Raising a lower bound with batches of operators: 8 electrons in 6 orbitals of triplet ozone

Triplet ozone (O₃, SMILES O=[O+][O-], with its heavy atoms numbered from the left). It lies in the yz plane. Bond lengths in Å: O1–O2, O2–O3 1.26. We keep 8 electrons in 6 atom-centred combinations of ROHF/6-31G orbitals of the triplet, and freeze the other 16. They are 1 = sp(O1→O2), 2 = sp(O2→O1), 3 = px(O2), 4 = px(O3), 5 = p(O3), 6 = p(O1).

Let a_p and b_p remove an up and a down electron from orbital p, and E_pq = a_p†a_q + b_p†b_q. Then H = Σ h_pq E_pq + ½ Σ (pq|rs) (E_pq E_rs − δ_qr E_ps) is defined by these rounded integrals, with h_pq = h_qp and (pq|rs) = (qp|rs) = (rs|pq). Any others are set to zero. That can drop small repulsion integrals, apart from their mean field, which we add to h. With that and the rounding, this H is only a model of the active space. Energies are in millihartree.
h11 = −3724, h22 = −4579, h33 = −4144, h44 = −3812, h55 = −3796, h66 = −3337, h12 = −580, h15 = 7, h16 = −29, h25 = −56, h26 = 6, h34 = −105, h56 = 13
(11|11) = 988, (11|22) = 560, (11|33) = 436, (11|44) = 255, (11|55) = 246, (11|66) = 763, (22|22) = 1038, (22|33) = 808, (22|44) = 362, (22|55) = 364, (22|66) = 460, (33|33) = 834, (33|44) = 371, (33|55) = 366, (33|66) = 393, (44|44) = 813, (44|55) = 735, (44|66) = 254, (55|55) = 822, (55|66) = 246, (66|66) = 764
(12|12) = 15, (13|13) = 3, (14|14) = 2, (16|16) = 57, (23|23) = 72, (25|25) = 3, (26|26) = 4, (34|34) = 3, (36|36) = 6, (45|45) = 41, (46|46) = 2
(11|12) = 17, (11|15) = −4, (11|16) = −19, (11|25) = −9, (11|26) = 5, (11|34) = −6, (11|56) = −2, (22|12) = 22, (22|16) = −10, (22|25) = −23, (22|26) = 3, (22|34) = −9, (33|12) = 2, (33|16) = −7, (33|25) = −11, (33|26) = −2, (33|34) = −6, (44|15) = 8, (44|16) = 8, (44|25) = −3, (44|26) = 4, (44|34) = −8, (55|15) = 9, (55|16) = 9, (55|25) = −3, (55|26) = 4, (55|34) = −7, (66|12) = −3, (66|15) = −2, (66|16) = −20, (66|25) = −5, (66|26) = 3, (66|34) = −6, (66|56) = −2
(13|23) = 4, (14|23) = 2, (23|24) = −2, (23|36) = 8, (23|45) = 2, (25|34) = 2

E₀ is the lowest energy of this finite-basis H for 8 electrons with total spin 1. ⟨H⟩ is linear in the moments γ_pq = ⟨E_pq⟩ and Γ(pq|rs) = ⟨E_pq E_rs⟩ − δ_qr γ_ps, the spin-free one- and two-electron reduced density matrices (RDMs). As H is real, we can take the state to be real, with γ_pq = γ_qp and Γ(pq|rs) = Γ(rs|pq) = Γ(qp|sr). Minimizing ⟨H⟩ over all values of the moments that meet a chosen set of necessary conditions is a semidefinite program, and gives a lower bound (the variational 2-RDM method, or bootstrap).

Our operators are the excitations E_pq, the triplet excitations M_pq = √6 b_p†a_q, the singlet pairs S_pq = b_q a_p + b_p a_q, the triplet pairs T_pq = √6 a_q a_p, the hole pairs S† and T†, and c_p = √2 a_p and c†. The square roots only clear fractions. Averaging a state over all directions of its spin leaves γ and Γ unchanged, so we always do so, for trial states too. Then γ and Γ determine the averages of our operators' products.

The N-representability conditions that we impose are:
- Sum rules, two for the number of electrons and one for the total spin: Σ γ_pp = 8, Σ_r Γ(pq|rr) = 7γ_pq and Σ Γ(pq|qp) = −20.
- Box bounds: 0 ≤ γ_pp ≤ 2, 0 ≤ Γ(pp|qq) ≤ 4, and any other γ is within ±1 and Γ within ±2.
- ⟨A†A⟩ ≥ 0 for each single operator A above.
- The square O†O has ⟨O†O⟩ ≥ 0 for every real combination O of the operators in a chosen basis, so that their moment matrix ⟨A†B⟩ is positive semidefinite. It has a block for each type of operator, and the constant 1 counts as type E. Complete blocks give the P (S, T), Q (S†, T†) and G (E, M) conditions.

This H is small enough to diagonalize, so we do that first. To make a trial state, we take the main kets of the exact lowest state, and optimize and round their amplitudes. This trial state, which we don't normalize, gives an upper bound. In its kets, pq creates the singlet pair a_p†b_q† + a_q†b_p†, pp creates a_p†b_p†, and a lone p creates a_p†.
ψ = 100|12 33 55 4 6⟩ + 85|22 33 55 4 6⟩ + 76|11 33 55 4 6⟩ − 48|12 44 55 3 6⟩ − 48|22 44 55 3 6⟩ − 33|11 44 55 3 6⟩ + 17|15 22 44 3 6⟩ − 16|15 22 33 4 6⟩ + 13|11 25 33 4 6⟩ − 12|11 25 44 3 6⟩ + 10|11 33 55 2 4⟩ − 8|22 33 55 1 4⟩ − 7|22 44 66 3 5⟩ + 6|22 33 66 4 5⟩ − 5|11 44 55 2 3⟩ − 5|12 44 66 3 5⟩ − 5|16 33 55 2 4⟩ + 4|12 33 66 4 5⟩ + 4|22 44 55 1 3⟩ + 4|33 55 66 1 4⟩ + 4|33 55 66 2 4⟩ − 3|11 22 55 4 6⟩ − 3|11 44 66 3 5⟩ + 3|36 44 55 1 2⟩ + 2|11 33 66 4 5⟩
Its energy is U ≈ −19535.479, and its correlation energy, counted from the determinant of its most occupied natural orbitals, is 29. The orbitals hold 0.95, 1.09, 1.79, 1.21, 1.96 and 1.00 electrons. By the gap we mean U minus the lower bound, and by a gain or loss a rise or fall of the lower bound. We also solve with complete blocks beforehand, and use that bound and E₀ to judge our progress and decide when to stop.

We start from the 41 operators that come nearest to annihilating ψ, and add 26 by a quick search that, after each solve, takes the candidate with the highest estimated gain per operator. That gives this basis:
Block E: E11, E12, E21, E22, E31, E32, E33, E34, E36, E44, E46, E51, E52, E53, E54, E55, E56, E61, E66
Block M: M21, M22, M23, M24, M31, M32, M34, M36, M51, M52, M53, M54, M55, M56
Block S: S11, S16, S46, S66
Block S†: all but S12†, S13†, S14†, S16†, S23†, S24† and S26†
Block T: T12, T15, T16
Block T†: T12†, T15†, T16†, T25†, T34†, T35†, T45†, T56†
Block c†: all but c6†
The bound is then −19710.7.

For a large molecule, one solve for each operator is too slow, so here we add batches of up to 7. A candidate is an operator or small group that would give its block a negative eigenvalue at the minimizer, and its square is that of the lowest eigenvector. In each round we shortlist up to 80 candidates, by cheap estimates that use ψ. Choices are made before rounding, and ties or very near ties are broken arbitrarily. Gains, losses and computed bounds follow from the rounded gaps, so a very small gain or loss shows as zero. Moments, matrix entries, weights and other diagnostics are each rounded from unrounded values, so they can disagree in the last digits, or show as zero when small. Numbers are computed in floating point unless they are called proved. Proved bounds are rounded outwards, and the windows between them come from the printed numbers, as do percentages. By the minimizer we mean the optimal moments, taken near their analytic centre if they aren't unique.

If a square averages to −v at the minimizer, forcing it up to zero should raise the bound by about kv²/2, where k is its stiffness. A new operator often gains more than that, since it allows other squares too. One extra solve gives the stiffness of every square: 1/k = gᵀ(∇²Φ)⁻¹g, where g is the gradient of that average with respect to the independent moments, and Φ = −μ Σ log det is the interior-point solver's barrier, summed over the blocks and scalar inequalities, at the central path's point with μ = gap/200.

Candidates can overlap, if they push the minimizer the same way. With C_ij = g_iᵀ(∇²Φ)⁻¹g_j, the overlap of two is C_ij/√(C_ii C_jj), and a batch's joint estimate is the maximum of w·v − wᵀCw/2 over weights w ≥ 0. We fill batches in several ways: by violation per operator, by estimate per operator, by whatever adds most to the joint estimate per operator, and by estimate within each of the two most promising blocks, if that gives a full batch that is new. To offset the factors √6, we divide the violations in blocks M, T and T† by 3 before comparing them. We then solve again for each batch and keep the best. The gains of single candidates and pairs are shown only for comparison, and the pairs are mostly those with the lowest and highest overlaps.

The dual solution is a certificate: it writes ⟨H⟩ as the bound plus nonnegative terms, such as weighted squares. A term's slack is its value in ψ, so the slacks add up to the gap and show where the bound, or ψ, falls short. In a tight certificate, an operator's square can therefore have a large weight only if the operator nearly annihilates ψ. A certificate's split into squares isn't unique, so squares that we quote in different places can come from different splits.

Round 1. The gap is 175.2.
Terms with most slack, taking at most one from each block: the square of E11 − 0.69 E44 + 0.63 E66 − 0.59 E55 + … with weight 119 has 42; the square of S16 − 0.49 S11 − 0.34 S66 with weight 29 has 15; the square of c3† + 0.79 c4† with weight 182 has 12.
The off-diagonal moments that lower the minimizer's energy most, relative to ψ, are γ34 = 0.62 (0.40 in ψ; coefficient −210 in ⟨H⟩, counting every term with this moment), Γ(26|44) = −2 (−0.05 in ψ; coefficient 8 in ⟨H⟩), γ16 = 0.34 (0.07 in ψ; coefficient −58 in ⟨H⟩) and Γ(16|61) = −0.78 (−0.51 in ψ; coefficient 57 in ⟨H⟩).
The candidates in any of the batches:
add | lowest eigenvector of the enlarged matrix | eigenvalue −v | eigenvector's square in ψ | k | kv²/2 | gain
E23 | 0.7 E23 + 0.6 E54 + 0.3 E53 + 0.1 E36 + … | −1.9 | 0.28 | 5.7 | 10 | 8.3
E25 | 0.6 E34 − 0.5 E25 − 0.3 E55 + 0.3 E22 + … | −0.38 | 0.18 | 6.8 | 0.5 | 24.1
E26 | 0.7 E26 + 0.6 E44 − 0.3 E66 − 0.2 E22 + … | −1.9 | 0.32 | 2.7 | 4.9 | 3.3
E43 | 0.6 E43 − 0.5 E52 − 0.4 E44 + 0.3 E11 + … | −0.64 | 0.050 | 8.5 | 1.7 | 57.5
E45 | 0.8 E32 + 0.7 E45 + 0.1 E36 + … | −1.5 | 0.35 | 4.9 | 5.5 | 3.1
E62 | 0.7 E62 + 0.6 E44 − 0.3 E61 − 0.3 E22 + … | −2.1 | 0.24 | 1.5 | 3.3 | 5.1
E63 | 0.7 E32 + 0.5 E63 − 0.4 E53 + 0.3 E36 + … | −0.17 | 0.24 | 95 | 1.4 | 1.7
M14 | 0.6 M14 + 0.6 M24 + 0.3 M23 − 0.3 M36 + … | −1.2 | 0.43 | 0.37 | 0.3 | 0.0
M25 | 0.7 M34 − 0.6 M25 − 0.2 M55 + 0.2 M22 + … | −2.2 | 1.2 | 1.7 | 4.1 | 6.0
M43 | 0.8 M52 − 0.6 M43 − 0.1 M34 − 0.06 M51 + … | −2.4 | 1.0 | 1.9 | 5.5 | 3.5
S22 | 0.8 S16 − 0.4 S11 − 0.3 S66 + 0.1 S22 | −0.015 | 0.31 | 3.1 | <0.1 | 0.0
S24 | 0.7 S46 + 0.7 S24 | −1.3 | 0.43 | 0.41 | 0.3 | 0.0
S16† | 0.7 S16† + 0.5 S25† + 0.4 S66† + 0.3 S15† + … | −0.74 | 0.18 | 11 | 3.0 | 7.4
S24† | 0.7 S24† + 0.6 S46† + 0.4 S35† − 0.08 S36† + … | −1.9 | 0.24 | 0.58 | 1.0 | 2.9
S26† | 0.7 S26† − 0.5 S66† − 0.4 S22† + 0.2 S33† + … | −2.5 | 0.31 | 2.3 | 7.2 | 8.7
T24† | 0.7 T35† + 0.7 T24† − 0.1 T45† | −2.3 | 0.29 | 2.1 | 5.6 | 3.1
Some pairs of them:
one | other | overlap | gain from both
E45 | T24† | 0.86 | 3.2
S22 | S16† | −0.36 | 7.8
S24 | S24† | 0.98 | 2.9
S16† | S24† | −0.01 | 10.3
The batches:
filled by | candidates | sum of estimates | joint estimate | gain
most violated | S26†; E62; S24†; E23; E26; E45; S24 | 32.2 | 18 | 22.7
highest estimates | E23; S26†; E45; T24†; M43; E26; M25 | 42.8 | 18 | 18.3
best joint estimate | E23; S26†; S16†; E63; M14; E62; S22 | 25.2 | 23 | 33.7
block E only | E23; E45; E26; E62; E43; E63; E25 | 27.3 | 17 | 90.6
We keep E23, E25, E26, E43, E45, E62 and E63. The new certificate has E25 in the square of E22 − 0.77 E55 − 0.61 E44 − 0.37 E25 + …, with weight 78, and its cross terms with E25 supply −58 of the coefficient −112 of γ25 in ⟨H⟩.

Round 2. The gap is 84.6.
Slack in each block or other part of the certificate, leaving out any that rounds to zero: single operators 5, E 49, M 5, S 14, S† 7, T 2, T† 3.
Terms with most slack: the square of E21 − 0.91 E22 + 0.79 E11 + 0.51 E61 + … with weight 67 has 20; the square of S16 − 0.39 S11 − 0.33 S66 with weight 31 has 14.
Off the diagonal, the energy is lowered most by Γ(16|61) = −0.88 (−0.51 in ψ; coefficient 57 in ⟨H⟩), γ34 = 0.45 (0.40 in ψ; coefficient −210 in ⟨H⟩) and γ16 = 0.19 (0.07 in ψ; coefficient −58 in ⟨H⟩).
The candidates in any of the batches:
add | eigenvector | −v | in ψ | k | kv²/2 | gain
E13 | 0.7 E23 + 0.6 E13 + 0.3 E36 + 0.3 E32 + … | −0.39 | 0.037 | 14 | 1.1 | 5.7
E16 | 0.7 E16 + 0.6 E26 − 0.3 E56 − 0.2 E33 + … | −0.71 | 0.039 | 43 | 11 | 14.6
E24 | 0.6 E23 − 0.5 E24 + 0.3 E36 + 0.3 E32 + … | −0.17 | 0.38 | 3.5 | 0.1 | 0.3
E41, E42 | 0.8 E41 − 0.6 E42 − 0.2 E46 + 0.2 E45 + … | −0.78 | 0.022 | 0.21 | 0.1 | 0.4
E64 | 0.6 E64 − 0.5 E32 − 0.4 E63 − 0.4 E53 + … | −0.092 | 0.081 | 5.7 | <0.1 | 0.2
E65 | 0.4 E65 − 0.4 E55 + 0.4 E66 + 0.4 E11 + … | −0.19 | 0.13 | 10 | 0.2 | 3.2
M11 | 0.6 M11 + 0.5 M34 + 0.4 M22 + 0.4 M21 + … | −1.2 | 0.23 | 0.14 | 0.1 | 8.4
M16 | 0.5 M52 − 0.4 M51 − 0.4 M56 + 0.3 M16 + … | −0.18 | 0.16 | 28 | 0.5 | 2.1
M25 | 0.7 M56 − 0.4 M21 − 0.3 M51 − 0.3 M25 + … | −0.17 | 0.19 | 12 | 0.2 | 1.6
M26 | 0.7 M56 − 0.5 M21 + 0.4 M26 + 0.2 M51 + … | −0.30 | 0.14 | 38 | 1.7 | 4.5
M42 | 0.7 M42 + 0.7 M32 − 0.1 M53 + 0.1 M31 + … | −0.63 | 0.13 | 3.9 | 0.8 | 0.9
M61 | 0.8 M51 − 0.4 M61 + 0.3 M22 + 0.2 M52 + … | −0.32 | 0.21 | 15 | 0.8 | 2.6
M63 | 0.6 M53 + 0.5 M32 − 0.5 M31 − 0.3 M63 + … | −0.24 | 0.38 | 6.7 | 0.2 | 0.9
M66 | 0.5 M52 − 0.5 M21 − 0.4 M56 + 0.4 M66 + … | −0.47 | 0.32 | 23 | 2.5 | 7.0
S12 | 0.6 S16 − 0.6 S11 + 0.4 S12 − 0.3 S66 | −0.10 | 0.15 | 130 | 0.7 | 0.8
S26 | 0.9 S16 − 0.3 S66 − 0.3 S11 − 0.1 S26 | −0.015 | 0.24 | 830 | 0.1 | 0.2
S16† | 0.7 S16† + 0.5 S66† + 0.3 S25† + 0.2 S15† + … | −0.47 | 0.18 | 9.4 | 1.0 | 7.5
S26† | 0.6 S26† + 0.6 S33† + 0.4 S55† − 0.2 S66† + … | −0.50 | 0.16 | 10 | 1.3 | 2.2
T26 | 0.7 T26 − 0.5 T16 + 0.5 T12 − 0.1 T15 | −0.25 | 0.11 | 55 | 1.7 | 2.7
T26† | 0.7 T56† + 0.5 T26† − 0.4 T25† − 0.1 T15† + … | −0.33 | 0.12 | 20 | 1.1 | 1.8
Some pairs of them:
one | other | overlap | gain from both
E64 | S16† | −0.48 | 7.8
E65 | M25 | 0.27 | 4.7
M25 | S26† | 0.75 | 3.9
M26 | M66 | 0.62 | 10.1
The batches:
filled by | candidates | sum of estimates | joint estimate | gain
most violated | E16; S26†; S16†; E13; E41, E42; M11 | 14.6 | 13 | 36.1
highest estimates | E16; M66; T26; M26; S26†; E13; T26† | 20.4 | 14 | 36.1
best joint estimate | E16; M66; S26; S12; T26; E13; M42 | 17.9 | 22 | 32.7
block E only | E16; E13; E65; E24; E41, E42; E64 | 12.5 | 12 | 30.2
block M only | M66; M26; M61; M42; M16; M63; M25 | 6.7 | 4.1 | 15.5
We keep E13, E16, E41, E42, M11, S16† and S26†. The operator E13 + 1.1 E23 puts an electron into the bonding combination of sp(O1→O2) and sp(O2→O1), φ1 + 1.1φ2 (where φ_p is orbital p), which already holds 1.98 electrons. So its square averages to only 0.043 in ψ, against 0.94 for E13 alone. The new certificate has E13 in the square of E32 + 0.54 E23 − 0.47 E31 + 0.42 E13 + …, with weight 37.

Round 3. The gap is 48.5.
Slack by part: single operators 2.6, E 32.4, M 5.8, S† 5.9, T 0.7, T† 1.1.
Terms with most slack: the square of E21 + 0.9 E11 − 0.45 E22 − 0.4 E33 + … with weight 198 has 13; the square of S66† + 0.75 S16† − 0.66 S15† + 0.56 S33† + … with weight 23 has 3.1.
The candidates in any of the batches:
add | eigenvector | −v | in ψ | k | kv²/2 | gain
E14, E24 | 0.8 E24 + 0.5 E14 − 0.2 E23 + 0.2 E53 + … | −0.37 | 0.039 | 63 | 4.3 | 4.6
E15 | 0.5 E25 − 0.5 E34 + 0.5 E15 − 0.3 E44 + … | −0.12 | 0.012 | 160 | 1.2 | 2.0
E35 | 0.6 E35 + 0.5 E31 − 0.4 E32 + 0.3 E42 + … | −0.27 | 0.035 | 7.4 | 0.3 | 0.5
M12 | 0.6 M12 − 0.5 M21 + 0.5 M22 − 0.3 M11 + … | −0.32 | 0.064 | 210 | 11 | 22.2
M15 | 0.7 M22 + 0.6 M11 + 0.3 M52 + 0.1 M15 + … | −0.028 | 0.025 | 1200 | 0.5 | 1.6
M16 | 0.6 M22 − 0.5 M21 + 0.3 M56 − 0.2 M16 + … | −0.063 | 0.044 | 400 | 0.8 | 2.1
M25 | 0.7 M22 + 0.5 M52 + 0.4 M11 − 0.2 M25 + … | −0.024 | 0.022 | 1800 | 0.5 | 1.2
M26 | 0.5 M21 − 0.5 M56 − 0.4 M22 − 0.4 M26 + … | −0.086 | 0.082 | 190 | 0.7 | 1.8
M44 | 0.5 M34 − 0.5 M52 + 0.4 M44 − 0.4 M21 + … | −0.22 | 0.061 | 30 | 0.7 | 2.4
M45 | 0.8 M31 − 0.6 M32 − 0.2 M36 − 0.1 M45 + … | −0.039 | 0.020 | 400 | 0.3 | 0.9
M66 | 0.6 M22 − 0.6 M21 − 0.3 M56 + 0.3 M66 + … | −0.15 | 0.15 | 170 | 1.9 | 4.4
S12, S22 | 0.6 S12 − 0.5 S11 − 0.4 S66 − 0.4 S22 + … | −0.24 | 0.029 | 87 | 2.5 | 8.3
S12† | 0.6 S12† + 0.4 S11† + 0.4 S22† − 0.3 S66† + … | −0.21 | 0.019 | 100 | 2.2 | 19.0
S13† | 0.7 S35† + 0.5 S13† + 0.4 S45† + 0.2 S36† + … | −0.14 | 0.036 | 16 | 0.2 | 0.6
S14†, S24† | 0.8 S24† + 0.5 S14† − 0.3 S35† + 0.1 S46† + … | −0.39 | 0.018 | 57 | 4.3 | 8.4
Some pairs of them:
one | other | overlap | gain from both
E15 | M45 | −0.68 | 6.6
E35 | S13† | 0.95 | 1.0
M15 | M25 | 0.77 | 2.3
M25 | S12, S22 | −0.06 | 11.8
The batches:
filled by | candidates | sum of estimates | joint estimate | gain
most violated | E35; S12†; S14†, S24†; E14, E24; S13† | 11.3 | 7.9 | 28.3
highest estimates | M12; E14, E24; S12†; S14†, S24†; M66 | 23.7 | 14 | 32.5
best joint estimate | M12; M66; E15; M45; M15; S12, S22 | 17.4 | 19 | 34.0
block M only | M12; M66; M16; M44; M26; M25; M15 | 16.1 | 13 | 30.4
We keep E15, M12, M15, M45, M66, S12 and S22. The operator E15 + 1.1 E25 puts an electron into the bonding combination of sp(O1→O2) and sp(O2→O1), φ1 + 1.1φ2, which already holds 1.98 electrons. So its square averages to only 0.047 in ψ, against 1.1 for E15 alone.

Round 4. The gap is 14.48.
Slack by part: E 8.2, M 3.1, S 0.2, S† 1.9, T† 1.1.
Terms with most slack: the square of E32 − 0.6 E31 + 0.55 E23 + 0.43 E13 + … with weight 62 has 2.7; the square of M22 − 0.91 M21 + 0.39 M12 + 0.26 M55 + … with weight 54 has 1.3.
Off the diagonal, the energy is lowered most by Γ(23|32) = −1.02 (−0.97 in ψ; coefficient 72 in ⟨H⟩), γ34 = 0.416 (0.402 in ψ; coefficient −210 in ⟨H⟩) and γ25 = 0.203 (0.179 in ψ; coefficient −112 in ⟨H⟩).
The candidates in any of the batches:
add | eigenvector | −v | in ψ | k | kv²/2 | gain
E14, E24 | 0.6 E24 + 0.6 E14 − 0.4 E54 − 0.2 E23 + … | −0.25 | 0.018 | 7.0 | 0.22 | 1.20
E35 | 0.6 E35 + 0.5 E31 − 0.5 E32 + 0.3 E45 + … | −0.12 | 0.007 | 6.8 | 0.05 | 0.11
E65 | 0.5 E55 − 0.5 E66 − 0.5 E34 − 0.2 E65 + … | −0.042 | 0.022 | 660 | 0.58 | 1.44
M16 | 0.7 M56 + 0.4 M22 − 0.4 M21 − 0.2 M16 + … | −0.054 | 0.022 | 340 | 0.50 | 0.97
M26 | 0.7 M56 − 0.4 M21 + 0.3 M22 + 0.3 M26 + … | −0.068 | 0.025 | 260 | 0.60 | 0.94
M43 | 0.7 M12 + 0.6 M22 − 0.2 M11 + 0.1 M43 + … | −0.031 | 0.047 | 670 | 0.32 | 1.10
M44 | 0.6 M52 + 0.5 M34 + 0.4 M44 − 0.3 M21 + … | −0.19 | 0.080 | 7.8 | 0.14 | 0.13
M61 | 0.8 M52 − 0.3 M12 − 0.3 M21 − 0.2 M61 + … | −0.045 | 0.057 | 110 | 0.11 | 0.22
M62 | 0.7 M52 + 0.4 M51 − 0.3 M12 − 0.2 M62 + … | −0.041 | 0.066 | 75 | 0.06 | 0.11
M65 | 0.7 M22 + 0.5 M55 − 0.4 M21 − 0.09 M65 + … | −0.010 | 0.023 | 2500 | 0.13 | 0.47
S26 | 0.6 S16 − 0.5 S66 − 0.4 S11 − 0.3 S26 + … | −0.013 | 0.011 | 1300 | 0.11 | 0.16
S56 | 0.7 S66 + 0.5 S11 − 0.5 S12 + 0.2 S56 + … | −0.039 | 0.034 | 240 | 0.18 | 0.32
S12† | 0.6 S66† + 0.5 S12† + 0.4 S22† + 0.3 S11† + … | −0.12 | 0.004 | 1.7 | 0.01 | 1.27
S14†, S24† | 0.6 S24† + 0.6 S14† − 0.4 S45† + 0.2 S46† + … | −0.26 | 0.010 | 11 | 0.37 | 1.81
T46† | 0.8 T45† + 0.6 T35† − 0.03 T46† | −0.00037 | 0.0030 | 6200 | <0.01 | 0.00
Some pairs of them:
one | other | overlap | gain from both
E35 | M44 | 0.12 | 0.22
M16 | M26 | 0.83 | 1.16
M44 | M61 | −0.14 | 0.37
M61 | M62 | 0.89 | 0.30
The batches:
filled by | candidates | sum of estimates | joint estimate | gain
most violated | S14†, S24†; E14, E24; S12†; E35; M44 | 0.79 | 0.46 | 3.65
highest estimates | M26; E65; M16; M43; S14†, S24†; S56 | 2.55 | 1.6 | 4.87
best joint estimate | M26; E65; M43; S14†, S24†; S26; T46† | 1.98 | 1.7 | 4.93
block M only | M26; M16; M43; M44; M65; M61; M62 | 1.86 | 1.0 | 3.65
We keep E65, M26, M43, S26, S14†, S24† and T46†.

Round 5. The gap is 9.55.
Slack by part: E 5.5, M 2.0, S 0.1, S† 1.4, T† 0.6.
Terms with most slack: the square of E22 − 0.7 E55 − 0.69 E44 + 0.41 E33 + … with weight 159 has 1.4; the square of M22 − 0.94 M21 + 0.77 M12 − 0.41 M11 + … with weight 61 has 0.9.
The candidates in any of the batches:
add | eigenvector | −v | in ψ | k | kv²/2 | gain
E14, E24 | 0.5 E24 − 0.5 E13 + 0.5 E14 − 0.4 E23 + … | −0.064 | 0.014 | 14 | 0.03 | 0.69
E35 | 0.6 E32 + 0.6 E35 + 0.4 E45 − 0.3 E31 + … | −0.025 | 0.0041 | 18 | 0.01 | 0.03
M14 | 0.7 M31 − 0.5 M32 − 0.3 M53 + 0.2 M14 + … | −0.0070 | 0.021 | 830 | 0.02 | 0.11
M16 | 0.8 M22 − 0.3 M21 + 0.3 M11 − 0.2 M16 + … | −0.0032 | 0.013 | 2800 | 0.01 | 0.09
M25 | 0.7 M12 + 0.4 M22 − 0.3 M56 − 0.2 M25 + … | −0.0067 | 0.025 | 980 | 0.02 | 0.20
M41 | 0.9 M31 + 0.5 M41 + 0.1 M54 − 0.1 M53 + … | −0.032 | 0.010 | 1.7 | <0.01 | 0.36
M44 | 0.6 M34 − 0.3 M51 + 0.3 M44 + 0.3 M11 + … | −0.084 | 0.017 | 73 | 0.26 | 0.30
M61 | 0.5 M52 − 0.5 M21 − 0.5 M12 − 0.1 M61 + … | −0.013 | 0.034 | 250 | 0.02 | 0.09
M62 | 0.5 M12 − 0.5 M52 + 0.5 M21 + 0.1 M62 + … | −0.013 | 0.034 | 240 | 0.02 | 0.10
M63 | 0.8 M31 − 0.6 M32 − 0.2 M53 + 0.03 M63 + … | −0.0018 | 0.014 | 9300 | 0.02 | 0.05
S33 | 0.5 S12 − 0.5 S11 + 0.4 S16 − 0.03 S33 + … | −0.0022 | 0.0055 | 6500 | 0.02 | 0.04
S12† | 0.5 S12† + 0.5 S66† + 0.4 S22† + 0.3 S11† + … | −0.091 | 0.0024 | 15 | 0.06 | 0.83
S13† | 0.6 S13† − 0.5 S24† + 0.4 S45† − 0.3 S35† + … | −0.044 | 0.0061 | 70 | 0.07 | 0.36
S23† | 0.7 S23† − 0.4 S14† + 0.3 S35† − 0.2 S46† + … | −0.065 | 0.0043 | 70 | 0.15 | 0.75
T14† | 0.7 T35† − 0.6 T45† − 0.3 T14† + 0.1 T46† | −0.014 | 0.0089 | 1600 | 0.16 | 0.31
T24† | 0.7 T35† − 0.6 T45† + 0.3 T24† + 0.1 T46† | −0.015 | 0.0052 | 1900 | 0.21 | 0.44
T36† | 0.7 T45† + 0.6 T35† − 0.4 T36† − 0.2 T46† | −0.00080 | 0.0026 | 1700 | <0.01 | 0.00
Some pairs of them:
one | other | overlap | gain from both
E14, E24 | M16 | −0.03 | 0.76
E14, E24 | M41 | 0.97 | 0.79
M41 | S12† | −0.95 | 1.23
M61 | M62 | 0.99 | 0.12
The batches:
filled by | candidates | sum of estimates | joint estimate | gain
most violated | S12†; S23†; S13†; E14, E24; M44; E35 | 0.58 | 1.0 | 2.51
highest estimates | M44; T24†; T14†; S23†; S13†; S12†; M61 | 0.93 | 0.58 | 2.89
best joint estimate | M44; T24†; S12†; M41; S23†; S33; T36† | 0.70 | 1.4 | 2.96
block M only | M44; M61; M25; M14; M62; M63; M16 | 0.37 | 0.30 | 0.83
We keep M41, M44, S33, S12†, S23†, T24† and T36†. The operator M44 + 1.9 M34 puts an electron into the bonding combination of px(O3) and px(O2), φ4 + 1.9φ3, which already holds 1.99 electrons. So its square averages to only 0.090 in ψ, against 2.4 for M44 alone. The new certificate has M44 in the square of M11 − 0.82 M12 + 0.34 M55 + 0.3 M34 + 0.17 M44 + …, with weight 30.

Round 6. The gap is 6.59.
Terms with most slack: the square of M11 − M12 + 0.95 M21 − 0.6 M22 + … with weight 46 has 1.0; the square of E22 − 0.85 E44 − 0.56 E55 + 0.42 E43 + … with weight 166 has 1.0; the square of T12† − 0.15 T25† − 0.06 T56† + 0.06 T34† + … with weight 170 has 0.6.
The candidates in any of the batches:
add | eigenvector | −v | in ψ | k | kv²/2 | gain
E35 | 0.6 E31 + 0.6 E35 − 0.5 E32 + 0.2 E45 + … | −0.011 | 0.0043 | 670 | 0.04 | 0.08
E64 | 0.6 E31 + 0.5 E64 − 0.4 E32 − 0.3 E63 + … | −0.0062 | 0.0070 | 81 | <0.01 | 0.00
M16 | 0.5 M22 + 0.5 M11 − 0.3 M12 − 0.1 M16 + … | −0.0015 | 0.011 | 12000 | 0.01 | 0.05
M25 | 0.6 M12 − 0.6 M11 − 0.3 M51 − 0.2 M25 + … | −0.0030 | 0.0085 | 14000 | 0.06 | 0.16
M33 | 0.7 M51 − 0.5 M33 − 0.3 M52 − 0.2 M43 + … | −0.019 | 0.0076 | 160 | 0.03 | 0.03
M35 | 0.8 M31 − 0.4 M35 − 0.4 M32 − 0.3 M45 + … | −0.0061 | 0.011 | 830 | 0.02 | 0.01
M42 | 0.7 M31 − 0.5 M32 + 0.4 M41 − 0.3 M42 + … | −0.0058 | 0.0041 | 2300 | 0.04 | 0.09
M46 | 0.8 M31 − 0.4 M32 − 0.3 M36 − 0.1 M46 + … | −0.0019 | 0.010 | 6000 | 0.01 | 0.03
M61 | 0.5 M22 − 0.5 M21 + 0.3 M11 − 0.04 M61 + … | −0.0011 | 0.010 | 17000 | 0.01 | 0.04
M62 | 0.5 M22 − 0.5 M21 + 0.3 M52 − 0.05 M62 + … | −0.0025 | 0.0087 | 14000 | 0.04 | 0.13
M65 | 0.5 M22 + 0.4 M11 − 0.4 M21 − 0.023 M65 + … | −0.0010 | 0.0089 | 18000 | 0.01 | 0.04
S34 | 0.6 S12 − 0.5 S11 + 0.4 S16 + 0.06 S34 + … | −0.0025 | 0.0062 | 5000 | 0.02 | 0.03
S34, S44 | 0.6 S12 − 0.5 S11 + 0.3 S34 − 0.3 S44 + … | −0.016 | 0.0075 | 76 | 0.01 | 0.04
S13† | 0.6 S13† + 0.6 S35† + 0.3 S23† + 0.2 S36† + … | −0.020 | 0.0009 | 520 | 0.10 | 0.13
T23† | 0.6 T23† − 0.6 T35† − 0.5 T45† + 0.3 T24† + … | −0.019 | 0.0026 | 1300 | 0.23 | 0.24
Some pairs of them:
one | other | overlap | gain from both
E35 | M33 | 0.95 | 0.11
E64 | M25 | 0.01 | 0.17
M33 | S13† | 0.96 | 0.15
M42 | M65 | −0.32 | 0.14
The batches:
filled by | candidates | sum of estimates | joint estimate | gain
most violated | S13†; E35; S34, S44; M33; T23†; E64 | 0.41 | 0.30 | 0.47
highest estimates | T23†; S13†; M25; M62; E35; M42; M33 | 0.54 | 0.40 | 0.85
best joint estimate | T23†; S13†; M42; M25; S34; M65; M46 | 0.47 | 0.44 | 0.83
block M only | M25; M62; M42; M33; M35; M16; M61 | 0.21 | 0.16 | 0.55
We keep E35, M25, M33, M42, M62, S13† and T23†. The operator E35 + 0.5 E45 puts an electron into the bonding combination of px(O2) and px(O3), φ3 + 0.5φ4, which already holds 1.99 electrons. So its square averages to only 0.0049 in ψ, against 0.20 for E35 alone. The new certificate has E35 in the square of E31 − 0.61 E32 − 0.22 E45 − 0.22 E35 + …, with weight 31.

With 42 operators added, the bound is −19541.22 and the gap is 5.74. We stop here, because little is left to gain in this way.

Gains from completing one block: E → 0.03; M → 0.10; S → 0.11; T → 0.00; T† → 0.20.
Completing every block, which gives all of P, Q and G, would leave a gap of 5.30. Adding the T1 and T2 conditions as well, ⟨O†O + OO†⟩ ≥ 0 for every cubic O, would leave 1.247.

The sum-of-squares certificate for the conditions that we chose, rounded to rational numbers and verified in exact arithmetic, proves E₀ ≥ −19541.23. These are some of its main squares:
weight | operator | slack
252 | E22 − 0.59 E21 − 0.46 E44 + 0.42 E12 + … | 0.6
228 | E11 − 0.67 E44 + 0.45 E66 + 0.43 E21 + … | 0.5
74 | M21 − 0.81 M22 − 0.5 M12 + 0.42 M11 + … | 0.6
31 | M12 − 0.82 M11 − 0.41 M55 − 0.34 M52 + … | 0.6
29 | E66 − 0.91 E44 − 0.77 E61 − 0.62 E34 + … | 0.5
14 | S12 − 0.82 S11 + 0.51 S16 − 0.5 S66 + … | 0.1
The operator E22 − 1.1 E21 takes an electron from the antibonding combination of sp(O2→O1) and sp(O1→O2), φ2 − 1.1φ1, which holds only 0.07 electrons. So its square averages to only 0.12 in ψ, against 1.6 for E22 alone.

With the trial state, we have proved −19541.23 ≤ E₀ ≤ −19535.47, a window of 5.76, or 20% of ψ's correlation energy. Our earlier diagonalization gave E₀ ≈ −19536.24, so the lower bound is off by 4.99 and the upper by 0.77.